Going beyond T2′ by ruling out fractions of an electron

Example 1: NiB⁺ at 3.50 Å (singlet), in cc-pVDZ

NiB⁺, with its nuclei 3.50 Å apart along z. We keep 12 electrons in 47 localized RHF/cc-pVDZ orbitals, and freeze 20 core electrons. They are 6 filled, 4 empty valence and 37 outer.

H is the Hamiltonian in these orbitals, defined by its integrals rounded to doubles, and E₀ is its lowest singlet energy, in this finite basis and not the continuum. Energies are in millihartree, measured from the Hartree–Fock energy, rounded to −1531.01155 hartree. Hartree–Fock means the solution that our iterations reach, which need not be the lowest. Bounds are proved, rounding errors included, and other numbers are only computed. The bounds are rounded outwards, and the windows between them come from the printed numbers, as do percentages. A solve can stop short of its optimum, usually by under 0.1 millihartree, so two solves of the same program can differ slightly.

A lower bound L comes from a semidefinite program that writes H − L as a sum of squares, plus terms that vanish at this electron number and spin. The P, Q and G conditions supply the squares O†O in which O is a sum of terms a_p a_q (P), of terms a†_p a†_q (Q), or of terms a†_p a_q and a constant (G). The T2′ condition supplies (C + u)†(C + u) + (C + v)(C + v)†, whose three-body parts cancel. Here C is a sum of cubic terms a†_p a_q a_r, and u and v are sums of single annihilators. We use the doublet part of T2′, in which C has spin ½ and is a sum of terms E_pq a_r, where E_pq = a†_p↑ a_q↑ + a†_p↓ a_q↓. The dual program minimizes the energy over one- and two-electron density matrices that give the vanishing terms a zero mean and no allowed square a negative one. No real state need have these relaxed density matrices.

An upper bound comes from a trial state, for which we try two or more choices of orbitals and starting point, suggested by a rough solve with T2′, and keep the most promising. Apart from the bound, we compute the state's second-order perturbation correction, from a random sample of its terms if there are too many to sum. After the rough solve, each solve starts near the trial state's density matrices or from an earlier solution, so a relaxed value that hardly affects the lower bound can stay too close to the trial state's.

A selected-CI trial state of about 1 million determinants in natural orbitals gives E₀ ≤ −476.9, and second-order perturbation theory would lower its energy by 7.0. P, Q and G give E₀ ≥ −574.8, so the window between the bounds is 97.9 wide. Adding T2′ gives E₀ ≥ −495.9, a window of 19.0. The rest of T2′, and the T1 condition, whose C is a sum of terms a_p a_q a_r, would together add 2.4.

To see what the relaxed density matrices of T2′ still get wrong, we recombine the orbitals into orthonormal ones that each lie on one atom. An arrow gives the neighbour that a hybrid points to. Outer orbitals lie beyond the valence shells.
number | orbital | occupation in the trial state | relaxed
1 | dyz(Ni) | 1.96 | 1.88
2 | dxz(Ni) | 1.96 | 1.88
3 | dxy(Ni) | 1.96 | 1.82
4 | dx²−y²(Ni) | 1.96 | 1.82
5 | s(Ni) | 0.24 | 0.44
6 | p(B→Ni) | 0.82 | 0.60
7 | s(B) | 1.85 | 1.82
8 | dz²(Ni) | 0.95 | 1.28
9 | px(B) | 0.05 | 0.12
10 | py(B) | 0.05 | 0.12
11–38 | outer(Ni) | 0.17 | 0.20
39–47 | outer(B) | 0.03 | 0.03

The number N_A of electrons in any set A of these orbitals has integer eigenvalues, so (N_A − k)(N_A − k − 1) ≥ 0 for every integer k. If N_A has the mean k + f, with 0 ≤ f < 1, this says that its variance is at least f(1 − f). That is a condition on the two-electron density matrix, but P, Q, G and T2′ don't always imply it. Where it fails, we let X be the sum of the most violated of these operators, and bound H − μX, which lies below H for μ ≥ 0. The bound is concave in μ, and its slope is minus the relaxed mean of X. So the first slope limits the gain, and the best μ is where that mean changes sign. We round the largest possible gains up.

Each of up to four rounds tests one or more sets that hold all the orbitals of an atom or a fragment. Later rounds skip those that were far from violated, but always keep the tightest. Each round also runs a local search over all sets from 300 random starts, but we list and use the set that this finds only if it is violated by at least 0.01, and by 15% more than the others. We start at the μ whose largest possible gain is about 45% of the distance from the bound to the trial energy with its second-order correction, and choose up to five more from the results so far and the distance that is left.

Round 1.
set | mean and variance in the trial state | relaxed | relaxed variance − f(1 − f)
A1 = {1–5, 8, 11–38}, on Ni | 9.202, 0.165 | 9.315, 0.124 | 0.124 − 0.315·0.685 = −0.092
Take X = (N_A1 − 9)(N_A1 − 10), whose relaxed mean is −0.092.
μ | largest possible gain | E₀ ≥ | gain | relaxed mean of N_A1 | of X
58 | 5.4 | −493.7 | 2.2 | 9.23 | 0.018
29 | 2.7 | −494.0 | 1.9 | 9.27 | −0.036
42 | 3.9 | −493.6 | 2.3 | 9.25 | −0.012
We keep μ = 42, which leaves a window of 16.7.

Round 2, keeping what we have subtracted so far.
set | mean and variance in the trial state | relaxed | relaxed variance − f(1 − f)
A1 | 9.202, 0.165 | 9.250, 0.176 | 0.176 − 0.250·0.750 = −0.012
A2 = {3, 4, 13, 14, 16, 17, 22, 26, 27, 31, 32, 38}, found by a search | 3.997, 0.016 | 3.780, 0.152 | 0.152 − 0.780·0.220 = −0.020
Take X = (N_A2 − 3)(N_A2 − 4), whose relaxed mean is −0.020.
μ | largest possible gain | E₀ ≥ | gain | relaxed mean of N_A2 | of X
220 | 4.4 | −8802.8 | −8309.2 | 11.99 | 71.870
100 | 2.0 | −894.8 | −401.2 | 7.57 | 20.300
80 | 1.6 | −599.8 | −106.2 | 4.50 | 7.601
66 | 1.4 | −536.3 | −42.7 | 3.17 | 2.471
48 | 1.0 | −509.0 | −15.4 | 3.24 | 0.986
32 | 0.7 | −498.3 | −4.7 | 3.60 | 0.411
No try gains enough to keep, so we stop.
The best μ is smaller than any of these, and could gain at most 0.7.

So the best try gives E₀ ≥ −493.6, and these inequalities have closed 12% of the window that T2′ left. Using T1 and the rest of T2′ instead does better, and gives −493.5 ≤ E₀ ≤ −476.9. We haven't combined the two.

Example 2: BF²⁺ at 3.00 Å (singlet), in 6-311G

The definitions and methods carry over from above, with every symbol now referring to this example.

BF²⁺, with its nuclei 3.00 Å apart along z. We keep 8 electrons in 24 localized RHF/6-311G orbitals, and freeze 4 core electrons. They are 4 filled, 4 empty valence and 16 outer.

Energies are in millihartree, measured from the Hartree–Fock energy, rounded to −122.72499 hartree.

A selected-CI trial state of about 200,000 determinants in natural orbitals gives E₀ ≤ −175.6, and second-order perturbation theory would lower its energy by 0.01. P, Q and G give E₀ ≥ −269.8, so the window between the bounds is 94.2 wide. Adding T2′ gives E₀ ≥ −241.3, a window of 65.7. The rest of T2′, and the T1 condition, whose C is a sum of terms a_p a_q a_r, would together add 7.9.

To see what the relaxed density matrices of T2′ still get wrong, we recombine the orbitals into orthonormal ones that each lie on one atom.
number | orbital | occupation in the trial state | relaxed
1 | s(B) | 1.69 | 1.36
2 | s(F) | 1.99 | 1.99
3 | px(F) | 1.98 | 1.25
4 | py(F) | 1.00 | 1.26
5 | pz(B) | 0.08 | 0.07
6 | px(B) | 0.03 | 0.06
7 | py(B) | 0.03 | 0.06
8 | pz(F) | 1.14 | 1.87
9–16 | outer(B) | 0.01 | 0.02
17–24 | outer(F) | 0.04 | 0.04

Round 1.
set | mean and variance in the trial state | relaxed | relaxed variance − f(1 − f)
A1 = {1, 5–7, 9–16}, on B | 1.852, 0.141 | 1.579, 0.042 | 0.042 − 0.579·0.421 = −0.202
Take X = (N_A1 − 1)(N_A1 − 2), whose relaxed mean is −0.202.
μ | largest possible gain | E₀ ≥ | gain | relaxed mean of N_A1 | of X
150 | 30.3 | −220.1 | 21.2 | 1.56 | −0.027
190 | 38.4 | −220.4 | 20.9 | 1.53 | 0.058
We keep μ = 150, which leaves a window of 44.5.

Round 2, keeping what we have subtracted so far.
set | mean and variance in the trial state | relaxed | relaxed variance − f(1 − f)
A1 | 1.852, 0.141 | 1.562, 0.219 | 0.219 − 0.562·0.438 = −0.027
Take X = (N_A1 − 1)(N_A1 − 2), whose relaxed mean is −0.027.
μ | largest possible gain | E₀ ≥ | gain | relaxed mean of N_A1 | of X
730 | 19.8 | −18041.6 | −17821.5 | 7.95 | 41.410
300 | 8.1 | −1414.4 | −1194.3 | 5.50 | 16.134
230 | 6.3 | −474.3 | −254.2 | 3.73 | 6.369
190 | 5.2 | −312.6 | −92.5 | 2.91 | 3.208
160 | 4.4 | −258.3 | −38.2 | 1.48 | 0.765
110 | 3.0 | −233.1 | −13.0 | 1.46 | 0.337
No try gains enough to keep, so we stop.
The best μ is smaller than any of these, and could gain at most 3.0.

So the best try gives −220.1 ≤ E₀ ≤ −175.6, and these inequalities have closed 32% of the window that T2′ left.

Example 3: SeCl⁻ at 4.70 Å (singlet), in cc-pVDZ

The definitions and methods carry over from above, with every symbol now referring to this example.

SeCl⁻, with its nuclei 4.70 Å apart along z. We keep 14 electrons in 26 localized RHF/cc-pVDZ orbitals, and freeze 38 core electrons. They are 7 filled, 1 empty valence and 18 outer.

Energies are in millihartree, measured from the Hartree–Fock energy, rounded to −2859.27124 hartree.

A selected-CI trial state of about 1 million determinants in localized orbitals gives E₀ ≤ −265.6, and second-order perturbation theory would lower its energy by 0.38. P, Q and G give E₀ ≥ −411.4, so the window between the bounds is 145.8 wide. Adding T2′ gives E₀ ≥ −317.8, a window of 52.2. The rest of T2′, and the T1 condition, whose C is a sum of terms a_p a_q a_r, would together add 9.4.

To see what the relaxed density matrices of T2′ still get wrong, we recombine the orbitals into orthonormal ones that each lie on one atom.
number | orbital | occupation in the trial state | relaxed
1 | s(Se) | 1.96 | 1.96
2 | px(Se) | 1.76 | 1.62
3 | py(Se) | 1.76 | 1.62
4 | s(Cl) | 1.98 | 1.98
5 | px(Cl) | 1.97 | 1.81
6 | py(Cl) | 1.97 | 1.81
7 | pz(Cl) | 1.92 | 1.78
8 | pz(Se) | 0.48 | 1.18
9–17 | outer(Se) | 0.09 | 0.11
18–26 | outer(Cl) | 0.11 | 0.14

Round 1.
set | mean and variance in the trial state | relaxed | relaxed variance − f(1 − f)
A1 = {1–3, 8–17}, on Se | 6.050, 0.051 | 6.492, 0.012 | 0.012 − 0.492·0.508 = −0.238
Take X = (N_A1 − 6)(N_A1 − 7), whose relaxed mean is −0.238.
μ | largest possible gain | E₀ ≥ | gain | relaxed mean of N_A1 | of X
98 | 23.4 | −296.3 | 21.5 | 6.49 | −0.184
200 | 47.6 | −291.8 | 26.0 | 6.67 | 0.253
170 | 40.5 | −288.1 | 29.7 | 6.55 | 0.016
We keep μ = 170, which leaves a window of 22.5.

Round 2, keeping what we have subtracted so far.
set | mean and variance in the trial state | relaxed | relaxed variance − f(1 − f)
A1 | 6.050, 0.051 | 6.546, 0.264 | 0.264 − 0.546·0.454 = 0.016
Too little violation is left in these sets to be worth another round.

So the best try gives −288.1 ≤ E₀ ≤ −265.6, and these inequalities have closed 57% of the window that T2′ left.

Example 4: SeF⁻ at 3.95 Å (singlet), in cc-pVDZ

The definitions and methods carry over from above, with every symbol now referring to this example.

SeF⁻, with its nuclei 3.95 Å apart along z. We keep 14 electrons in 26 localized RHF/cc-pVDZ orbitals, and freeze 30 core electrons. They are 7 filled, 1 empty valence and 18 outer.

Energies are in millihartree, measured from the Hartree–Fock energy, rounded to −2499.10391 hartree.

A selected-CI trial state of about 1 million determinants in localized orbitals gives E₀ ≤ −344.5, and second-order perturbation theory would lower its energy by 0.42. P, Q and G give E₀ ≥ −489.5, so the window between the bounds is 145.0 wide. Adding T2′ gives E₀ ≥ −395.0, a window of 50.5. The rest of T2′, and the T1 condition, whose C is a sum of terms a_p a_q a_r, would together add 19.2.

To see what the relaxed density matrices of T2′ still get wrong, we recombine the orbitals into orthonormal ones that each lie on one atom.
number | orbital | occupation in the trial state | relaxed
1 | s(Se) | 1.97 | 1.96
2 | px(Se) | 1.95 | 1.69
3 | py(Se) | 1.95 | 1.69
4 | s(F) | 1.99 | 1.98
5 | px(F) | 1.97 | 1.77
6 | py(F) | 1.97 | 1.77
7 | pz(F) | 1.17 | 1.73
8 | pz(Se) | 0.82 | 1.19
9–17 | outer(Se) | 0.12 | 0.12
18–26 | outer(F) | 0.08 | 0.10

Round 1.
set | mean and variance in the trial state | relaxed | relaxed variance − f(1 − f)
A1 = {1–3, 8–17}, on Se | 6.812, 0.255 | 6.653, 0.050 | 0.050 − 0.653·0.347 = −0.177
Take X = (N_A1 − 6)(N_A1 − 7), whose relaxed mean is −0.177.
μ | largest possible gain | E₀ ≥ | gain | relaxed mean of N_A1 | of X
130 | 23.1 | −384.9 | 10.1 | 6.83 | 0.071
78 | 13.9 | −385.1 | 9.9 | 6.74 | −0.064
110 | 19.5 | −384.2 | 10.8 | 6.79 | 0.013
We keep μ = 110, which leaves a window of 39.7.

Round 2, keeping what we have subtracted so far.
set | mean and variance in the trial state | relaxed | relaxed variance − f(1 − f)
A1 | 6.812, 0.255 | 6.790, 0.179 | 0.179 − 0.790·0.210 = 0.013
A2 = {5, 6, 19, 20, 22, 26}, found by a search | 3.995, 0.011 | 3.741, 0.162 | 0.162 − 0.741·0.259 = −0.030
Take X = (N_A2 − 3)(N_A2 − 4), whose relaxed mean is −0.030.
μ | largest possible gain | E₀ ≥ | gain | relaxed mean of N_A2 | of X
590 | 17.7 | −14011.6 | −13627.4 | 12.00 | 71.948
400 | 12.0 | −1601.5 | −1217.3 | 6.28 | 18.173
330 | 9.9 | −694.8 | −310.6 | 2.19 | 6.241
280 | 8.4 | −502.4 | −118.2 | 2.34 | 2.734
230 | 6.9 | −422.6 | −38.4 | 3.37 | 0.778
170 | 5.1 | −394.6 | −10.4 | 3.75 | 0.260
No try gains enough to keep, so we stop.
The best μ is smaller than any of these, and could gain at most 5.1.

So the best try gives E₀ ≥ −384.2, and these inequalities have closed 21% of the window that T2′ left. Using T1 and the rest of T2′ instead does better, and gives −375.8 ≤ E₀ ≤ −344.5. We haven't combined the two.

Example 5: MgCl⁻ at 6.65 Å (singlet), in cc-pVDZ

The definitions and methods carry over from above, with every symbol now referring to this example.

MgCl⁻, with its nuclei 6.65 Å apart along z. We keep 10 electrons in 26 localized RHF/cc-pVDZ orbitals, and freeze 20 core electrons. They are 5 filled, 3 empty valence and 18 outer.

Energies are in millihartree, measured from the Hartree–Fock energy, rounded to −659.15238 hartree.

A selected-CI trial state of about 1 million determinants in localized orbitals gives E₀ ≤ −180.4, and second-order perturbation theory would lower its energy by less than 0.01. P, Q and G give E₀ ≥ −228.0, so the window between the bounds is 47.6 wide. Adding T2′ gives E₀ ≥ −182.4, a window of 2.0. The rest of T2′, and the T1 condition, whose C is a sum of terms a_p a_q a_r, would together add 0.5.

To see what the relaxed density matrices of T2′ still get wrong, we recombine the orbitals into orthonormal ones that each lie on one atom.
number | orbital | occupation in the trial state | relaxed
1 | s(Mg) | 1.86 | 1.84
2 | s(Cl) | 1.98 | 1.98
3 | px(Cl) | 1.97 | 1.94
4 | py(Cl) | 1.97 | 1.94
5 | pz(Cl) | 1.97 | 1.94
6 | px(Mg) | 0.04 | 0.08
7 | py(Mg) | 0.04 | 0.08
8 | pz(Mg) | 0.04 | 0.06
9–17 | outer(Mg) | 0.01 | 0.01
18–26 | outer(Cl) | 0.11 | 0.12

Round 1.
set | mean and variance in the trial state | relaxed | relaxed variance − f(1 − f)
A1 = {1, 6–17}, on Mg | 2.000, 0.000 | 2.079, 0.010 | 0.010 − 0.079·0.921 = −0.063
Take X = (N_A1 − 2)(N_A1 − 3), whose relaxed mean is −0.063.
μ | largest possible gain | E₀ ≥ | gain | relaxed mean of N_A1 | of X
14 | 0.9 | −181.8 | 0.6 | 2.03 | −0.028
28 | 1.8 | −181.6 | 0.8 | 2.01 | −0.007
35 | 2.3 | −181.5 | 0.9 | 2.01 | −0.006
42 | 2.7 | −181.5 | 0.9 | 2.00 | −0.002
48 | 3.1 | −181.5 | 0.9 | 2.00 | −0.002
55 | 3.5 | −181.4 | 1.0 | 2.00 | −0.001
We keep μ = 55, which leaves a window of 1.0.

Round 2, keeping what we have subtracted so far.
set | mean and variance in the trial state | relaxed | relaxed variance − f(1 − f)
A1 | 2.000, 0.000 | 2.002, 0.001 | 0.001 − 0.002·0.998 = −0.001
Too little violation is left in these sets to be worth another round.

So the best try gives −181.4 ≤ E₀ ≤ −180.4, and these inequalities have closed 50% of the window that T2′ left.

Example 6: MnCl with its Mn–Cl bond stretched to 4.95 Å (singlet), in 6-31G

The definitions and methods carry over from above, with every symbol now referring to this example.

MnCl, with its Mn–Cl bond stretched from 2.18 to 4.95 Å. Its nuclei are fixed at these points, in Å:
Mn 0 0 −2.004
Cl 0 0 2.946
We keep 14 electrons in 26 localized RHF/6-31G orbitals, and freeze 28 core electrons. They are 7 filled, 3 empty valence and 16 outer.

Energies are in millihartree, measured from the Hartree–Fock energy, rounded to −1608.80482 hartree.

A selected-CI trial state of about 1 million determinants in natural orbitals gives E₀ ≤ −243.8, and second-order perturbation theory would lower its energy by 0.61. P, Q and G give E₀ ≥ −358.5, so the window between the bounds is 114.7 wide. Adding T2′ gives E₀ ≥ −272.4, a window of 28.6. The rest of T2′, and the T1 condition, whose C is a sum of terms a_p a_q a_r, would together add 10.1.

To see what the relaxed density matrices of T2′ still get wrong, we recombine the orbitals into orthonormal ones that each lie on one atom.
number | orbital | occupation in the trial state | relaxed
1 | dx²−y²(Mn) | 0.99 | 1.04
2 | dyz(Mn) | 0.99 | 1.04
3 | dxz(Mn) | 0.99 | 1.04
4 | s(Cl) | 1.99 | 1.99
5 | px(Cl) | 1.00 | 1.71
6 | py(Cl) | 1.97 | 1.75
7 | pz(Cl) | 1.96 | 1.75
8 | s(Mn) | 1.88 | 1.31
9 | dxy(Mn) | 0.99 | 1.05
10 | dz²(Mn) | 0.99 | 1.04
11–22 | outer(Mn) | 0.17 | 0.20
23–26 | outer(Cl) | 0.06 | 0.07

Round 1.
set | mean and variance in the trial state | relaxed | relaxed variance − f(1 − f)
A1 = {1–3, 8–22}, on Mn | 7.020, 0.020 | 6.726, 0.048 | 0.048 − 0.726·0.274 = −0.151
Take X = (N_A1 − 6)(N_A1 − 7), whose relaxed mean is −0.151.
μ | largest possible gain | E₀ ≥ | gain | relaxed mean of N_A1 | of X
83 | 12.6 | −267.3 | 5.1 | 6.98 | 0.091
53 | 8.1 | −267.0 | 5.4 | 6.88 | −0.038
72 | 10.9 | −266.7 | 5.7 | 6.93 | 0.026
We keep μ = 72, which leaves a window of 22.9.

Round 2, keeping what we have subtracted so far.
set | mean and variance in the trial state | relaxed | relaxed variance − f(1 − f)
A1 | 7.020, 0.020 | 6.933, 0.089 | 0.089 − 0.933·0.067 = 0.026
A2 = {1–3, 9, 10, 18–22}, found by a search | 4.994, 0.008 | 5.171, 0.033 | 0.033 − 0.171·0.829 = −0.109
Take X = (N_A2 − 5)(N_A2 − 6), whose relaxed mean is −0.109.
μ | largest possible gain | E₀ ≥ | gain | relaxed mean of N_A2 | of X
92 | 10.1 | −277.3 | −10.6 | 4.74 | 0.454
55 | 6.0 | −267.3 | −0.6 | 4.90 | 0.153
30 | 3.3 | −265.2 | 1.5 | 5.02 | 0.018
16 | 1.8 | −265.5 | 1.2 | 5.10 | −0.051
We keep μ = 30, which leaves a window of 21.4.

Round 3, keeping what we have subtracted so far.
set | mean and variance in the trial state | relaxed | relaxed variance − f(1 − f)
A1 | 7.020, 0.020 | 6.934, 0.075 | 0.075 − 0.934·0.066 = 0.013
A3 = {7, 8, 11–14, 17, 26}, found by a search | 4.003, 0.014 | 3.596, 0.196 | 0.196 − 0.596·0.404 = −0.045
Take X = (N_A3 − 3)(N_A3 − 4), whose relaxed mean is −0.045.
μ | largest possible gain | E₀ ≥ | gain | relaxed mean of N_A3 | of X
210 | 9.5 | −14528.0 | −14262.8 | 13.99 | 109.845
80 | 3.6 | −959.6 | −694.4 | 10.75 | 55.530
67 | 3.1 | −476.2 | −211.0 | 5.09 | 14.600
52 | 2.4 | −351.0 | −85.8 | 3.28 | 5.200
35 | 1.6 | −290.4 | −25.2 | 2.84 | 2.025
22 | 1.0 | −273.4 | −8.2 | 3.10 | 0.874
No try gains enough to keep, so we stop.
The best μ is smaller than any of these, and could gain at most 1.0.

So the best try gives E₀ ≥ −265.2, and these inequalities have closed 25% of the window that T2′ left. Using T1 and the rest of T2′ instead does better, and gives −262.3 ≤ E₀ ≤ −243.8. We haven't combined the two.